Ising model on the double hcp lattice, with J₁, J₁′, J₁″, W and h

The infinite double hcp lattice has sites (0,0,0), (0,0,2) of type A and (0,1,−1), (1,0,1) of type B, repeated with periods (1,1,0), (−1,2,0) and (0,0,4), with metric R² = x² + xy + y² + 2z². Each site has a spin σ = ±1, and H = Σ J σᵢσⱼ + Σ W σᵢσⱼσₖ − Σ h σᵢ, counting each pair once, with couplings labelled by symmetry class. W acts on every image of the equilateral triangle (0,0,0), (0,−1,1), (1,0,1) (3 per site).

class | R² | example | pairs per site
1 | 3 | (0,0,0) to (1,0,1), A–B | 3
1′ | 3 | (0,0,0) to (1,1,0), A–A | 3/2
1″ | 3 | (1,0,1) to (0,2,1), B–B | 3/2

Bound the ground-state energy per site, E₀, for (J₁, J₁′, J₁″, W, h) = (8, 4, 6, −1, 35), (8, 8, 6, 4, 5) and (−12, 11, 13, 6, 2).

With spatial averages M = ⟨σ⟩, C = ⟨σᵢσⱼ⟩ and T = ⟨σᵢσⱼσₖ⟩, the energy per site is E = 3J₁C₁ + (3/2)J₁′C₁′ + (3/2)J₁″C₁″ + 3WT − (1/2)hM_A − (1/2)hM_B. An inequality that holds in every state of a small cluster can be averaged over all the cluster's symmetry images. That makes it a linear constraint on these moments in any configuration, periodic or not. Below, a, b, c, … are the values on a cluster's sites, in order, and brackets give the classes of their pairs. Each step adds a constraint that the last optimum violates, and minimizes E again. The steps were picked from a wider search, with the final certificate known.

For (8, 4, 6, −1, 35), E = −(35/2)M_A − (35/2)M_B + 24C₁ + 6C₁′ + 9C₁″ − 3T. Term by term, E ≥ −77 at the moments (M_A, M_B, C₁, C₁′, C₁″, T) = (1, 1, −1, −1, −1, 1).
On the pair a (0,0,0), b (1,0,1) [types AB; in class 1], L₁ = ⟨(1−a)(1−b)⟩ = 1 − M_A − M_B + C₁ ≥ 0. It was −2 at the last optimum; now linear programming gives E ≥ −42 at (1, −1, −1, −1, −1, 1).
On (0,0,0), (1,1,0) [types AA; in class 1′], L₂ = ⟨(1−a)(1−b)⟩ = 1 − 2M_A + C₁′ ≥ 0. It was −2, but (0, 0, −1, −1, −1, 1) still reaches −42.
On the equilateral triangle a (0,0,0), b (0,−1,1), c (1,0,1) [types ABB; ab, ac in class 1; bc in 1″], ⟨(a+b+c)²⟩ = 3 + 4C₁ + 2C₁″ ≥ 1, as the sum is odd, so L₃ = 1 + 2C₁ + C₁″ ≥ 0. It was −2; now E ≥ −71/2 at (0, 1, 0, −1, −1, 1).
On (1,0,1), (0,2,1) [types BB; in class 1″], L₄ = ⟨(1−a)(1−b)⟩ = 1 − 2M_B + C₁″ ≥ 0. It was −2; now E ≥ −119/4 at (0, 1/2, −1/2, −1, 0, 1).
On (2,−1,0), (0,0,0), (1,1,0) [types AAA; all pairs in class 1′], (a+b+c)² ≥ 1 gives L₅ = 1 + 3C₁′ ≥ 0. It was −2; now E ≥ −83/3 at (1/3, 1/3, −1/3, −1/3, −1/3, 1).
On (0,0,0), (0,−1,1), (1,0,1) [types ABB; ab, ac in 1; bc in 1″; abc in T], L₆ = ⟨(1−a)(1−b)(1−c)⟩ = 1 − M_A − 2M_B + 2C₁ + C₁″ − T ≥ 0. It was −2; now E ≥ −65/3 at (1/3, 1/3, −1/3, −1/3, −1/3, −1).
On the regular tetrahedron a (2,−1,0), b (0,0,0), c (1,1,0), d (1,0,1) [types AAAB; ad, bd, cd in 1; ab, ac, bc in 1′], ⟨(a+b+c+d−1)²⟩ = 5 − 6M_A − 2M_B + 6C₁ + 6C₁′ ≥ 1, so L₇ = 2 − 3M_A − M_B + 3C₁ + 3C₁′ ≥ 0. It was −4/3; now E ≥ −20 at (3/5, 1/5, −1/5, 1/5, −3/5, −1).
On (1,0,1), (2,1,1), (0,2,1) [types BBB; all pairs in class 1″], (a+b+c)² ≥ 1 gives L₈ = 1 + 3C₁″ ≥ 0. It was −4/5; now E ≥ −19 at (1/3, 1/3, −1/3, 1/9, −1/3, −1).
On the regular tetrahedron a (0,0,0), b (0,−1,1), c (1,0,1), d (−1,1,1) [types ABBB; ab, ac, ad in 1; bc, bd, cd in 1″], ⟨(a+b+c+d−1)²⟩ = 5 − 2M_A − 6M_B + 6C₁ + 6C₁″ ≥ 1, so L₉ = 2 − M_A − 3M_B + 3C₁ + 3C₁″ ≥ 0. It was −4/3; now E ≥ −124/7 at (5/7, −1/7, −3/7, 3/7, −1/7, −3/7).
The certificate is E + 124/7 = (159/28)L₁ + (39/28)L₂ + (12/7)L₃ + 3L₆ + (43/28)L₇ + (10/7)L₉, in which no term is negative. From above, a search of periodic cells suggests σ = −1 only where 4x − y ≡ 0, 2, 7, 8, 10, 11, 13, 14, 19 mod 21 (28-site cell). Per cell 60 of 84, 12 of 42 and 24 of 42 pairs are antiparallel, which matches the optimum, so E₀ = −124/7.
Relative to the ordering energy (a uniformly random configuration’s energy minus this one’s), 124/7, the gap went 335%, 137%, 137%, 100.4%, 68%, 56%, 22%, 13%, 7.3%, 0, and dropping one constraint reopens it to 21% (L₁), 3.5% (L₂), 13% (L₃), 24% (L₆), 15% (L₇) or 7.3% (L₉). The simpler choice of σ = −1 only where x − y ≡ 0, 4, 5 mod 9 (12-site cell) has moments (1/3, 1/3, −1/3, 1/9, 1/9, −5/9), so the certificate's nonzero terms are L₂ = 4/9 and L₃ = 4/9, and it lies (39/28)·(4/9) + (12/7)·(4/9) = 29/21 above the lower bound.

For (8, 8, 6, 4, 5), E = −(5/2)M_A − (5/2)M_B + 24C₁ + 12C₁′ + 9C₁″ + 12T. With L₁ to L₉, E ≥ −31 at (−1, 1, −1, −1/3, 1, −1).
On (0,0,0), (1,1,0), (1,0,1) [types AAB; ac, bc in 1; ab in 1′], (a+b+c)² ≥ 1 gives L₁₀ = 1 + 2C₁ + C₁′ ≥ 0. It was −4/3; now E ≥ −27 at (0, 0, −1/3, −1/3, −1/3, −1).
On the regular tetrahedron a (0,0,0), b (0,−1,1), c (1,0,1), d (−1,1,1) [types ABBB; bc, bd, cd in class 1″; abc, abd, acd in T], ⟨(1+a)(1−b)(1−c)(1−d) + (1+a)(1+b)(1+c)(1+d)⟩ = 2 + 2M_A + 6C₁″ + 6T, so L₁₁ = 1 + M_A + 3C₁″ + 3T ≥ 0. It was −3; now E ≥ −161/8 at (1/2, −1/4, −3/4, 1/2, 1/2, −1).
On a (0,1,−1), b (0,0,0), c (1,1,0), d (−1,2,0), e (1,0,1), f (−1,1,1), g (0,2,1) [types BAAABBB], add these lines, whose means follow the arrows:
  −3(b + c + d) → −9M_A
  2(e + f + g) − 6a → 0
  6(ab + ac + ad) + 3(be + bf + ce + cg + df + dg) → 36C₁
  6(bc + bd + cd) → 18C₁′
  −(ef + eg + fg) → −3C₁″
  3(bef + ceg + dfg) → 9T
Over 2⁷ states the least sum is −21, so L₁₂ = 7 − 3M_A + 12C₁ + 6C₁′ − C₁″ + 3T ≥ 0. It was −4; now E ≥ −84/5 at (−1/5, 3/5, −1/3, −1/3, 1/5, −7/15).
The certificate is E + 84/5 = (7/20)L₄ + (9/20)L₇ + (9/20)L₉ + (18/5)L₁₀ + (113/40)L₁₁ + (47/40)L₁₂. Take σ = −1 only where 2x + 2y + 5z ≡ 0, 1, 2, 6 mod 10 (20-site cell). Per cell 40 of 60, 20 of 30 and 12 of 30 pairs are antiparallel, which matches the optimum, so E₀ = −84/5.
Relative to the ordering energy, 84/5, the gap went 85%, 61%, 20%, 0, and dropping one constraint reopens it to 0.53% (L₇), 7.1% (L₁₀), 55% (L₁₁) or 20% (L₁₂). Dropping just L₄ or L₉ costs nothing. For general couplings the multipliers are (10J₁′ + 16W + 3h − 10J₁ − 12J₁″)/20 on L₄, (10J₁′ + 6J₁″ + h − 10J₁ − 8W)/20 on L₇, (10J₁ − 10J₁′ + 6J₁″ − 8W + h)/20 on L₉, (15J₁′ + 9J₁″ − 27W − 6h)/10 on L₁₀, (10J₁′ + 12J₁″ + 14W − 10J₁ − 3h)/40 on L₁₁ and (10J₁ − 10J₁′ − 12J₁″ + 26W + 3h)/40 on L₁₂. Varying J₁″ alone, the proof holds for 9/2 ≤ J₁″ ≤ 79/12. Below 9/2 the structure is beaten by σ = −1 on type A and σ = +1 on type B, with moments (−1, 1, −1, 1, 1, −1).

For (−12, 11, 13, 6, 2), E = −M_A − M_B − 36C₁ + (33/2)C₁′ + (39/2)C₁″ + 18T. With L₁ to L₁₂, E ≥ −152/3 at (1/3, 1/3, 1, −1/3, −1/3, −1/9).
On the sites of L₃, (b+c−a)² ≥ 1 gives L₁₃ = 1 − 2C₁ + C₁″ ≥ 0. It was −4/3; now E ≥ −376/9 at (1/3, 7/9, 7/9, −1/3, 5/9, −1).
On the sites of L₆, L₁₄ = ⟨(1+a)(1−b)(1−c)⟩ = 1 + M_A − 2M_B − 2C₁ + C₁″ + T ≥ 0. It was −20/9; now E ≥ −122/3 at (1/3, −1/3, 7/9, −1/3, 5/9, −1).
On the sites of L₇, ⟨(a+b+c−d−1)²⟩ = 5 − 6M_A + 2M_B − 6C₁ + 6C₁′ ≥ 1, so L₁₅ = 2 − 3M_A + M_B − 3C₁ + 3C₁′ ≥ 0. It was −8/3; now E ≥ −38 at (−1, −1, 1, −1/3, 1, −1).
On the sites of L₁₀, (a+b−c)² ≥ 1 gives L₁₆ = 1 − 2C₁ + C₁′ ≥ 0. It was −4/3; now E ≥ −26 at (1/3, −1/3, 7/9, 5/9, 5/9, −1).
On a cluster of 16 sites, optimized weights (not listed), checked on all 2¹⁶ states, give L₁₇ = 25 − 9M_A − 2M_B − 42C₁ + 18C₁′ + 3C₁″ + 15T ≥ 0. It was −40/3; now E ≥ −318/13 at (1/13, −1/13, 17/39, −5/39, −5/39, −3/13).
The certificate is E + 318/13 = (257/52)L₁₁ + (75/26)L₁₃ + (75/52)L₁₄ + (55/26)L₁₅ + (105/13)L₁₆ + (3/26)L₁₇. Take σ = −1 only where x + y + z ≡ 0 mod 2 (8-site cell). Per cell 8 of 24, 8 of 12 and 8 of 12 pairs are antiparallel, and the moments are (0, 0, 1/3, −1/3, −1/3, 0), so −318/13 ≤ E₀ ≤ −24. The gap, (3/26)·4 = 6/13, comes from L₁₇ = 4. The search did not close it.
Relative to the ordering energy, 24, the gap went 111%, 74%, 69%, 58%, 8.3%, 1.9%, and dropping one constraint widens it to 67% (L₁₁), 8.3% (L₁₃), 6.1% (L₁₄), 8.3% (L₁₅), 8.3% (L₁₆) or 8.3% (L₁₇). The simpler choice of σ = −1 everywhere has moments (−1, −1, 1, 1, 1, −1), so the certificate's nonzero term is L₁₅ = 4, and it lies (55/26)·4 = 110/13 above the lower bound.

The searches whose results were kept took 3 s.